Seven s and d bosons between the U(5) and SU(3) limits: the lowest L = 2 level

In the interacting boson model of a nucleus, seven bosons occupy one s and five d states. With n_d the number of d bosons, d̃_m = (−1)^m d_(−m) and T_k = [d† × d̃] coupled to rank k,
H = 35 n_d − Q·Q, Q = d†s + s†d̃ − (√7/2) T₂,
in units of the quadrupole strength. Bound E, the lowest energy with angular momentum L = 2.

After allowing for any numerical error, bounds are rounded outwards (lower ones down, upper ones up), and gaps come from the printed numbers. In the pair matrices, diagonal elements are rounded down, and the others away from zero.

Q is a generator of SU(3), and Q·Q = C/2 − 3L(L + 1)/8, with the Casimir C = λ² + μ² + λμ + 3λ + 3μ. So at L = 2, H = f − 0.5 C, with f = 35 n_d + 2.25, and E is at least the sum of the parts' minima. This L needs n_d ≥ 1, so f ≥ 37.25. With C ≤ 14·17 (at λ = 14, μ = 0), E ≥ 37.25 − 119 ≥ −81.75.

H is also a sum over 21 pairs, once one-body terms are shared among 6 partners. On the pair states (s², d²) of spin 0, (sd, d²) of spin 2 and d² of spin 4, the pair Hamiltonian, rounded so that its lowest eigenvalues can only fall, is [−1.6667, −4.4722; −4.4722, 7.25], [2.5416, 3.7417; 3.7417, 11.5] and 9.75, with lowest eigenvalues ≥ −3.5233, 1.1844 and 9.75. So E ≥ 21·(−3.5233) ≥ −73.99. Fixing ⟨L·L⟩ = 6 gives −46.58. That optimum is no state, since its unrounded moments give ⟨|d†s − s†d̃|²⟩ ≈ −1.9 and ⟨T₃·T₃⟩ ≈ −0.88.

Squares of one-body operators can't be negative, so they can be subtracted from H first, as can any multiple of L·L − 6, which vanishes in this sector. The best choice, rounded, is O₁†·O₁ + 1.1 (L·L − 6), with O₁ = −0.4 d†s + 1.5 s†d̃ + 0.3 (√7/2) T₂. The pair matrices become [−1.6191, −1.7889; −1.7889, 17.4467], [−1.1887, 3.1243; 3.1243, 15.4792] and −1.8283, with lowest eigenvalues ≥ −1.7855, −1.7551 and −1.8283. So E ≥ 21·(−1.8283) ≥ −38.40. Unrounded, the bound is −37.42. Reoptimized, it falls to −43.53 without the squares of rank 2, while any other one kind can be left out to these digits.

The lowest L = 2 states of the three symmetry limits, and diagonalization (64 states), give upper bounds. The relaxations' moments are uncertified.
source | bound on E | ⟨n_d⟩ | ⟨n_d²⟩ | ⟨Q·Q⟩
U(5) vibrator | ≤ −9.74 | 1.00 | 1.00 | 44.75
O(6) γ-soft rotor | ≤ 16.64 | 2.87 | 10.11 | 83.99
SU(3) rotor | ≤ 36.72 | 4.38 | 20.94 | 116.75
diagonalization | ≤ −21.82 | 1.45 | 2.83 | 72.70
with squares (30 ms) | ≥ −37.42 | 0.56 | 2.35 | 57.13
pairs and L·L (20 ms) | ≥ −46.58 | 0.71 | 4.99 | 71.53
So −37.42 ≤ E ≤ −21.82, with the lower bound from the unrounded squares, which aren't printed. Relative to the quadrupole energy 72.70, the gaps are 82% for the separate Casimirs, 34% for pairs with ⟨L·L⟩ fixed and 21% with squares. Those last two fix only the mean of L·L, and mixing 1/35 of the true L = 14 level into the L = 0 one meets that at the energy (1/35)·204.75 + (34/35)·(−43.62) ≈ −36.52, which no positivity condition could exclude.

Two lower bounds and the upper bound, for even L up to 8:
L | Casimirs | with squares | E ≤
0 | −119.00 | −43.92 | −43.62
2 | −81.75 | −37.42 | −21.82
4 | −41.50 | −21.94 | 4.23
6 | 1.75 | 2.55 | 35.11
8 | 48.00 | 36.45 | 70.75
E(2) − E(0) lies between 6.20 and 22.10, and the ratio [E(4) − E(0)]/[E(2) − E(0)] between 0.99 and 7.72.